Two strictly correlated electrons in a harmonic dot

In the continuous plane, two electrons have the angle-averaged density ρ of oscillator orbitals of unit length. By radial nodes and angular momentum, the occupations are 6/5 in (0, 0) and 4/5 in (1, 1). Pairs at distance d repel with w = 1/d. V is the least mean repulsion of any plan, a joint distribution of the two positions with density ρ.

Bounds on the repulsion are rounded outwards (lower ones down, upper ones up). Gaps come from the printed numbers.

The distance is at most r₁ + r₂, with equality on opposite sides of the centre. Its mean is therefore at most ∫rρ ≈ 1.2·0.8862 + 0.8·1.828 ≈ 2.526, and as w is falling and convex, V ≥ w(∫rρ) ≥ 0.395. Placing the second electron at −r₁ gives V ≤ ∫ρ/(4r) ≤ 0.687. Convexity also makes it best to match small radii with large ones, since swapping partners brings two distances closer together whenever one pair has both larger radii. With N(r) the mean number within r, the optimal plan has N(r₁) = t and N(r₂) = 2 − t, for t uniform in (0, 1). The two radii meet at r = 1.03.

To bound its energy, cut t into K equal slices. Since w is convex, a pair's mean repulsion in a slice is at least w at its mean distance (Jensen), and at most the chord of w there, drawn across all distances that the positions' ranges allow (w at the least, if they are unbounded). For K = 5, with the chords from unrounded radii:
t | inner radius | outer radius | mean distance | repulsion ≥ | ≤
0 to 0.2 | 0 to 0.406 | 2.44 to ∞ | 0.2710 + 2.755 | 0.3304 | 0.4099
0.2 to 0.4 | 0.406 to 0.580 | 2.08 to 2.44 | 0.4970 + 2.256 | 0.3632 | 0.3667
0.4 to 0.6 | 0.580 to 0.725 | 1.68 to 2.08 | 0.65333 + 1.8934 | 0.3926 | 0.3974
0.6 to 0.8 | 0.725 to 0.867 | 1.24 to 1.68 | 0.7956 + 1.437 | 0.4479 | 0.4553
0.8 to 1 | 0.867 to 1.03 | 1.03 to 1.24 | 0.9441 + 1.127 | 0.4828 | 0.4869

Averaging over the slices, with the last upper bound standing for V in gap/V:
K | V ≥ | V ≤ | gap/V | time
1 | 0.395 | 0.975 | 144% | <0.01 s
2 | 0.401 | 0.507 | 26% | <0.01 s
5 | 0.40338 | 0.42324 | 4.9% | 0.01 s
20 | 0.40382 | 0.40611 | 0.57% | 0.05 s
100 | 0.403869 | 0.404108 | 0.059% | 0.3 s
500 | 0.403875 | 0.403906 | 0.0077% | 1 s

The dual certificate is the Kantorovich potential u, with u′(r) = w′(r + f), where f is the partner's radius, and u(∞) = 0. Then u(r₁) + u(r₂) − w(d) is greatest on the plan, where it equals 0.791, so V = ∫ρu − 0.791. Uncertified values:
r | N(r) | f | w(r + f) | u(r) | u(f)
0.091 | 0.010 | 3.28 | 0.297 | 0.784 | 0.304
0.2 | 0.048 | 2.902 | 0.322 | 0.774 | 0.340
0.35 | 0.149 | 2.554 | 0.344 | 0.757 | 0.378
0.5 | 0.301 | 2.2512 | 0.363 | 0.738 | 0.416
0.62 | 0.454 | 1.99 | 0.383 | 0.722 | 0.453
0.72 | 0.593 | 1.694 | 0.414 | 0.706 | 0.500
0.83 | 0.749 | 1.326 | 0.464 | 0.685 | 0.570
0.94 | 0.896 | 1.127 | 0.484 | 0.660 | 0.615
1.1 | 1.078 | 0.960 | 0.485 | 0.622 | 0.655
1.4 | 1.290 | 0.803 | 0.454 | 0.555 | 0.690
2.1 | 1.610 | 0.572 | 0.374 | 0.437 | 0.729
2.6 | 1.869 | 0.3283 | 0.341 | 0.373 | 0.760